A donor with 9 nuclei, in a field

An electron spin 1/2 has H = 20 Sᶻ + Σ A S·I (model values, MHz) with 1 × ²⁰⁹Bi (I = 9/2, A = 6), 4 × ²⁹Si (I = 1/2, A = 5) and 4 × ²⁹Si (I = 1/2, A = 3). Bound the lowest energy E at M = Sᶻ + Σ Iᶻ = −4, 0 and 5.

Bounds are rounded outwards (lower ones down, upper ones up), and the pieces' minima and the coefficients in Hψ/ψ are rounded down. Gains and percentages come from the printed bounds.

A star of bonds has no sign problem, so by Perron–Frobenius each group's total spin K is maximal in the lowest state, K = (9/2, 2, 2). Give each a piece A S·K + βSᶻ − μm, with m = Sᶻ + Kᶻ. These sum to H − μM if Σβ = 20 + 2μ, and then E ≥ μM + the sum of their minima. Their lower Breit–Rabi levels are −A/4 − μm − ½√(A²(K+½)² + 2Aβm + β²), or AK/2 ± β/2 − μm in the stretched states m = ±(K+½). With μ = 0, β = (6, 9, 5) gives E ≥ −18.993 − 10.897 − 6.369 = −36.259 at every M.

Barta's bound is E ≥ min Hψ/ψ for any ψ > 0, with the off-diagonal elements made negative. View a group as 2K qubits with n up, and take ψ = Π zⁿ. To the diagonal energy, flip-flops add −Σ|A|z(2K − n)/2 with the electron up, and −Σ|A|n/(2z) with it down.

M = −4. The basis state Sᶻ = 1/2, Kᶻ = (−9/2, −2, 2) gives E ≤ (20 − 6×9/2 − 5×2 + 3×2)/2 = −5.5. With μ = −1 the minima are:
  A = 6, β = 9, at m = −2: −1.5 − 2 − ½√(30² − 216 + 9²) ≥ −17.330
  A = 5, β = 5, at m = −1/2: −1.25 − 0.5 − ½√(12.5² − 25 + 5²) ≥ −8.000
  A = 3, β = 4, at m = −3/2: −0.75 − 1.5 − ½√(7.5² − 36 + 4²) ≥ −5.261
So E ≥ −17.330 − 8.000 − 5.261 + 4 = −26.591. With z = (0.63, 0.48, 1), Hψ/ψ is at least:
  electron up, Σn = 4: −39.31 + 4.89n₁ + 3.7n₂ + 3n₃, least at (0, 0, 4): −27.31
  electron down, Σn = 5: 11.5 − 7.762n₁ − 7.709n₂ − 3n₃, least at (5, 0, 0): −27.31
So E ≥ −27.31 by Barta. Diagonalizing 34 states certifies [−21.9836, −21.9835], with ⟨Kᶻ⟩ ≈ (−1.72, −0.92, −1.36).

M = 0. The basis state Sᶻ = −1/2, Kᶻ = (9/2, −2, −2) gives E ≤ −(20 + 6×9/2 − 5×2 − 3×2)/2 = −15.5. With μ = −0.9 the minima are:
  A = 6, β = 9, at m = −1: −1.5 − 0.9 − ½√(30² − 108 + 9²) ≥ −17.174
  A = 5, β = 5, at m = 1/2: −1.25 + 0.45 − ½√(12.5² + 25 + 5²) ≥ −7.981
  A = 3, β = 4.2, at m = −1/2: −0.75 − 0.45 − ½√(7.5² − 12.6 + 4.2²) ≥ −5.115
So E ≥ −17.174 − 7.981 − 5.115 = −30.27. With z = (1.44, 1, 1), Hψ/ψ is at least:
  electron up, Σn = 8: −66.38 + 7.32n₁ + 5n₂ + 3n₃, least at (0, 4, 4): −34.38
  electron down, Σn = 9: 11.5 − 5.084n₁ − 5n₂ − 3n₃, least at (9, 0, 0): −34.256
So E ≥ −34.38 by Barta. Diagonalizing 50 states certifies [−26.4472, −26.4471], with ⟨Kᶻ⟩ ≈ (0.66, 0.12, −0.57).

M = 5. The basis state Sᶻ = −1/2, Kᶻ = (9/2, 2, −1) gives E ≤ −(20 + 6×9/2 + 5×2 − 3×1)/2 = −27. With μ = −0.74 the minima are:
  A = 6, β = 9, at m = 3: −1.5 + 2.22 − ½√(30² + 324 + 9²) ≥ −17.343
  A = 5, β = 4.52, at m = 3/2: −1.25 + 1.11 − ½√(12.5² + 67.8 + 4.52²) ≥ −7.958
  A = 3, β = 5, at m = 1/2: −0.75 + 0.37 − ½√(7.5² + 15 + 5²) ≥ −5.286
So E ≥ −17.343 − 7.958 − 5.286 − 3.7 = −34.287. With z = (4.5, 5.6, 10), Hψ/ψ is at least:
  electron up, Σn = 13: −249 + 16.5n₁ + 16.5n₂ + 16.5n₃, least at (9, 4, 0): −34.5
  electron down, Σn = 14: 11.5 − 3.667n₁ − 2.947n₂ − 1.65n₃, least at (9, 4, 1): −34.941
So E ≥ −34.941 by Barta. Diagonalizing 25 states certifies [−30.9969, −30.9968], with ⟨Kᶻ⟩ ≈ (3.22, 1.35, 0.82).

Each bound's distance from the upper end of E's enclosure, relative to that end's gain below the basis state. The last two bounds optimize a log ψ that is quadratic in the n's:
M | gain | pieces | Barta | quadratic, lower | quadratic, upper
−4 | 16.4835 | 28% | 32% | −21.996 (0.076%) | −21.9835 (<0.01%)
0 | 10.9471 | 35% | 72% | −26.506 (0.54%) | −26.4469 (<0.01%)
5 | 3.9968 | 82% | 98.7% | −31.27 (6.8%) | −30.9948 (0.050%)